Free energy of the hard-core lattice gas on the bilayer honeycomb lattice with two types of bond

The infinite bilayer honeycomb lattice has sites A, B, C and D in each cell (x,y). With a bare letter meaning cell 0, the bonds of type 1 are the translates of A–C, A–C(−1,0), A–C(0,−1), B–D, B–D(−1,0) and B–D(0,−1); those of type 2 are the translates of A–B and C–D. Each site holds n = 0 or 1 particles. The Boltzmann weight has a factor (1 − nᵢnⱼ) for each bond of type 1 and (5/4)^(nᵢnⱼ) for each bond of type 2. Z sums these weights on a box of N sites with free boundaries. Bound p = lim (ln Z)/N, which is −βf per site.

Bounds are rounded outwards (lower ones down, upper ones up). Gaps and percentages come from the printed numbers.

Give the states 0, 1 independent probabilities (1, 0) on A and B; (6/13, 7/13) on C and D, which breaks no exclusion. By Gibbs–Bogoliubov, p is at least any state's entropy plus its mean log weight, here 0.3451 + 0.0725 ln(5/4), so p ≥ 0.3612.

Order the sites by y, then x, then letter, and write the weight as a product of one factor W per site, which depends on that site and on a few earlier ones, its shield. Summing over the last site turns its W into a number R(shield), and so on backwards, so each site multiplies Z by between min R and max R. Moving a positive factor from some sites in one W to their translates in another leaves p unchanged, and can make R more even. Each site is numbered 0, and its shield 1, 2, … is the first k of its list, but always includes those before the semicolon, with which it interacts.
A: C(−1,0), C(0,−1); D(−1,0), D(0,−1), C(1,−1), D(1,−1), C(2,−1), D(2,−1), C(3,−1), C(−2,0)
B: A, D(−1,0), D(0,−1); D(1,−1), C(1,−1), D(2,−1), C(−1,0), C(2,−1), D(3,−1), D(−2,0)
C: A; C(1,−1), B, D(1,−1), C(−1,0), C(2,−1), D(−1,0), D(2,−1), C(3,−1), C(−2,0)
D: C, B; D(1,−1), C(1,−1), D(−1,0), D(2,−1), C(−1,0), C(2,−1), D(3,−1), D(−2,0)
States that break an exclusion within the shield cannot occur, and are left out.

With nothing moved, only the sites that interact with site 0 matter.
A: W = (1 − n₀n₁)(1 − n₀n₂), so R(00) = 2, R(01) = R(10) = R(11) = 1.
B: W = (1 − n₀n₂)(1 − n₀n₃) · (5/4)^(n₀n₁), so R(000) = 2, R(100) = 1 + 5/4 = 9/4, and otherwise R = 1.
C: W = (1 − n₀n₁), so R(0) = 2, R(1) = 1.
D: W = (1 − n₀n₂) · (5/4)^(n₀n₁), so R(00) = 2, R(01) = R(11) = 1, R(10) = 1 + 5/4 = 9/4.
Hence 1 × 1 × 1 × 1 ≤ e^(4p) ≤ 2 × 9/4 × 2 × 9/4, and 0.000 ≤ p ≤ 0.753.

At k = 1, move factors from 1 of A to 0 of C; 2 of A to 0 of C; 2 of B to 0 of D; 3 of B to 0 of D; 1 of C to 0 of A and 2 of D to 0 of B.
A: W = (1 − n₀n₁)(1 − n₀n₂) · (5/4)^(n₁ + n₂) · (3/5)^n₀, so R(00) = 1 + 3/5 = 8/5, R(01) = R(10) = 5/4, R(11) = 25/16.
B: W = (1 − n₀n₂)(1 − n₀n₃) · (5/4)^(n₀n₁) · (4/3)^(n₂ + n₃) · (3/5)^n₀, so R(000) = 1 + 3/5 = 8/5, R(011) = R(111) = 16/9, R(100) = 1 + 3/4 = 7/4, and otherwise R = 4/3.
C: W = (1 − n₀n₁) · (4/5)^(2n₀) · (5/3)^n₁, so R(0) = 1 + 16/25 = 41/25, R(1) = 5/3.
D: W = (1 − n₀n₂) · (5/4)^(n₀n₁) · (3/4)^(2n₀) · (5/3)^n₂, so R(00) = 1 + 9/16 = 25/16, R(01) = R(11) = 5/3, R(10) = 1 + 45/64 = 109/64.
Hence 5/4 × 4/3 × 41/25 × 25/16 ≤ e^(4p) ≤ 8/5 × 16/9 × 5/3 × 109/64, and 0.362 ≤ p ≤ 0.523.

At k = 2, move factors from 1 of A to 0 of C; 2 of A to 0 of C; 2 of B to 0 of D; 3 of B to 0 of D; 1 of C to 0 of A; 2 of C to 0 of C; 2 of D to 0 of B and 1,2 of A to 0,2 of C.
A: W = (1 − n₀n₁)(1 − n₀n₂) · (5/3)^(n₁ − n₁n₂ + n₂) · (2/3)^n₀, and R = 1 + 2/3 = 5/3 always.
B: W = (1 − n₀n₂)(1 − n₀n₃) · (5/4)^(n₀n₁) · (4/3)^(n₂ + n₃) · (3/5)^n₀, so R(000) = 1 + 3/5 = 8/5, R(011) = R(111) = 16/9, R(100) = 1 + 3/4 = 7/4, and otherwise R = 4/3.
C: W = (1 − n₀n₁) · (3/5)^(2n₀ − n₀n₂) · (3/2)^n₁ · (10/9)^(n₀ − n₂), so R(00) = 1 + 2/5 = 7/5, R(01) = R(10) = 9/10 + 3/5 = 3/2, R(11) = 27/20.
D: W = (1 − n₀n₂) · (5/4)^(n₀n₁) · (3/4)^(2n₀) · (5/3)^n₂, so R(00) = 1 + 9/16 = 25/16, R(01) = R(11) = 5/3, R(10) = 1 + 45/64 = 109/64.
Hence 5/3 × 4/3 × 27/20 × 25/16 ≤ e^(4p) ≤ 5/3 × 16/9 × 3/2 × 109/64, and 0.386 ≤ p ≤ 0.507.

Next, arbitrary moved factors are optimized for each side separately, the lower one by a local search. The upper bound is then the Markov entropy decomposition, which replaces the entropy per site by that of a site given its shield. Gaps are relative to Δ ≈ 0.443, the midpoint of the best bounds.
k | shield states | p ≥ | p ≤ | gap/Δ | time
1 | 18 | 0.421 | 0.495 | 17% | 0.2 s
2 | 20 | 0.422 | 0.473 | 12% | 0.2 s
3 | 32 | 0.426 | 0.453 | 6.1% | 0.2 s
4 | 64 | 0.433 | 0.450 | 3.8% | 0.2 s
6 | 224 | 0.4418 | 0.4449 | 0.70% | 0.3 s
8 | 784 | 0.4427 | 0.4440 | 0.29% | 1 s
10 | 3,136 | 0.44310 | 0.44350 | 0.090% | 19 s

The Bethe approximation, 0.44247, lies 0.14% of Δ below the best lower bound. At k = 6, the upper bound is 0.753 with nothing moved, 0.4941 with one-site factors, 0.4483 with pairs, 0.4452 with triples and 0.4449 with four-site factors, as with all factors.

The local distribution that attains the k = 10 upper bound has, uncertified, ⟨nᵢnⱼ⟩ = 0.075 on type 2 and ⟨nᵢ⟩ = 0.248, against 0.145 and 0.269 in the product state. With an added weight w^(nᵢ) for each site, the bounds on p are these.
w | product state ≥ | k = 6 ≥ | k = 6 ≤
4/5 | 0.305 | 0.3892 | 0.3911
7/8 | 0.327 | 0.4098 | 0.4122
10/11 | 0.336 | 0.4188 | 0.4214
1 | 0.361 | 0.4418 | 0.4449
11/10 | 0.386 | 0.4654 | 0.4692
8/7 | 0.397 | 0.4750 | 0.4792
5/4 | 0.423 | 0.4981 | 0.5031